Cutting a 12-site piece of the square lattice into fragments: lower bounds in the attractive Hubbard model

The sites, with one orbital each, lie on a square grid:

 1   2   3   4   5
 6       7   8   9
10  11  12

The 14 nearest-neighbour bonds are 1–2–3–4–5, 7–8–9, 10–11–12, 1–6, 3–7, 4–8, 5–9, 6–10 and 7–12. The Hamiltonian is H = −t Σ hᵢⱼ + U Σ nᵢ↑nᵢ↓, where hᵢⱼ = Σσ (c†ᵢσ cⱼσ + h.c.) hops along a bond. Here t = 1 and U = −4, so energies are in units of t.

We bound E₀, the lowest energy of this finite lattice model with 10 electrons, using interacting pieces of at most six sites.

Bounds are rounded outwards (lower ones down, upper ones up, after a tiny safety margin that can shift even round values). Gaps and percentages come from the printed numbers.

From above, the best determinant found gives −25.567 and a Lanczos vector of spin 0 over 627,264 determinants gives E₀ ≤ −27.153, with a hopping energy of −11.9. For a lower bound, put xᵢ = nᵢ − 1 and qᵢ = xᵢ²/2. Since Σxᵢ = −2, the on-site terms equal −4Σqᵢ + 4, and any multiple μ(Σxᵢ + 2) can be subtracted. If H is cut into pieces, E₀ is at least the sum of their lowest eigenvalues, each taken over all electron numbers N and spins S (Anderson's bound).

Start with the bonds. Each term is shared equally among those of the 14 pieces that contain it. Here μ = −1.2, which leaves a constant of 6.4. Like pieces share a row.

piece | how many | N, S | energy ≥
−h₁₂ − 2(q₁ + q₂) + 0.6(x₁ + x₂) | 6 | 2, 0 | −3.237
−h₂₃ − 2q₂ − (4/3)q₃ + 0.6x₂ + 0.4x₃ | 4 | 2, 0 | −3.021
−h₃₄ − (4/3)(q₃ + q₄) + 0.4(x₃ + x₄) | 4 | 2, 0 | −2.775

So E₀ ≥ 6.4 − 6×3.237 − 4×3.021 − 4×2.775 = −36.206. The pieces' ground states disagree: ⟨q₃⟩ is 0.329 in {3, 4} but 0.350 in {2, 3} (the symmetry-averaged trial state has 0.385). Moving a little of a term to the piece where it contributes the higher energy raises the sum.

The next table tunes the shares, then adds a free-electron piece that spans the whole graph (its minimum is −Σ|one-electron levels|), and then lets overlapping pieces trade terms Sᵢ·Sⱼ, xᵢxⱼ and longer hops that cancel in the sum. Each entry has its own tuned μ. A piece that lies inside a larger one is dropped. A linking piece is a bond that those rings miss, with its neighbours if that makes at most six.

pieces | how many | sites in each | equal | tuned | free piece | trades | gap/hopping energy | seconds
bonds | 14 | 2 | −36.14 | −35.76 | −32.34 | −32.34 | 44% | 1.1
stars (a site and its neighbours) | 12 | 3–4 | −31.05 | −29.54 | −29.50 | −29.23 | 17% | 1.0
connected triples | 20 | 3 | −32.15 | −30.92 | −30.20 | −29.87 | 23% | 1.5
squares with linking pieces | 9 | 4–5 | −29.90 | −28.67 | −28.67 | −28.43 | 11% | 2.4
connected sets of four | 28 | 4 | −31.38 | −28.77 | −28.77 | −28.43 | 11% | 5.5
fused squares (joined in pairs where they share a bond) with linking pieces | 8 | 4–6 | −29.49 | −28.14 | −28.14 | −27.91 | 6.4% | 4.4
bonds with all their neighbours | 11 | 4–6 | −29.86 | −28.08 | −28.08 | −27.88 | 6.1% | 18

For the bonds with all their neighbours, the three steps remove 66%, 0% and 7% of the equal shares' gap.

Here is a whole certificate on the bonds with all their neighbours, with the shares from the column “tuned” rounded. Here μ = −0.32, which leaves a constant of 4.64. Copies are images under the symmetry (1↔11, 2↔12, 3↔7, 4↔8, 5↔9, 6↔10). A piece's slack is its mean in the symmetry-averaged trial state less its bound.

piece | copies | N, S | energy ≥ | slack
−0.01h₂₃ − 0.03(q₂ + q₃) | 2 | 2, 0 | −0.041 | 0.008
−0.94h₁₂ − 0.45h₁₆ − 0.51h₂₃ − 3.32q₁ − 3.64q₂ − 0.19q₃ − 0.28q₆ + 0.2x₁ + 0.23x₂ + 0.11x₃ + 0.1x₆ | 2 | 2, 0 | −5.044 | 0.176
−0.06h₁₂ − 0.12h₁₆ − 0.08h₆,₁₀ − 0.45q₁ − 0.01q₂ − 0.51q₆ − 0.07q₁₀ + 0.03(x₁ + x₆) + 0.02(x₂ + x₁₀) | 2 | 2, 0 | −0.706 | 0.026
−0.43(h₁₆ + h₁₀,₁₁) − 0.84h₆,₁₀ − 0.23(q₁ + q₁₁) − 3.14(q₆ + q₁₀) + 0.09(x₁ + x₁₁) + 0.17(x₆ + x₁₀) | 1 | 4, 0 | −4.540 | 0.146
−0.01(q₃ + q₄) | 2 | tie, 0 to 4 electrons | −0.011 | 0.003
−0.48(h₂₃ + h₇,₁₂) − 0.54(h₃₄ + h₇₈) − 0.93h₃₇ − 0.22h₄₈ − 0.32(q₂ + q₁₂) − 3.91(q₃ + q₇) − 0.59(q₄ + q₈) + 0.07(x₂ + x₄ + x₈ + x₁₂) + 0.13(x₃ + x₇) | 1 | 4, 0 | −6.618 | 0.302
−0.46(h₃₄ + h₇₈) − 0.07h₃₇ − (h₄₅ + h₅₉ + h₈₉) − 0.78h₄₈ + 0.14(q₃ + q₇) − 3.4(q₄ + q₈) − 4(q₅ + q₉) + 0.08(x₃ + x₇) + 0.25(x₄ + x₈) + 0.32(x₅ + x₉) | 1 | 5, 1/2 | −10.001 | 0.096

So E₀ ≥ 4.64 − 2×0.041 − 2×5.044 − 2×0.706 − 4.540 − 2×0.011 − 6.618 − 10.001 = −28.123. The slacks of all copies add up to 0.970, which is this certificate's gap, and 36% of that lies in the piece on {1, 2, 3, 6} and its image. The best entry in the table of all the cuts gives −27.88 ≤ E₀ ≤ −27.153.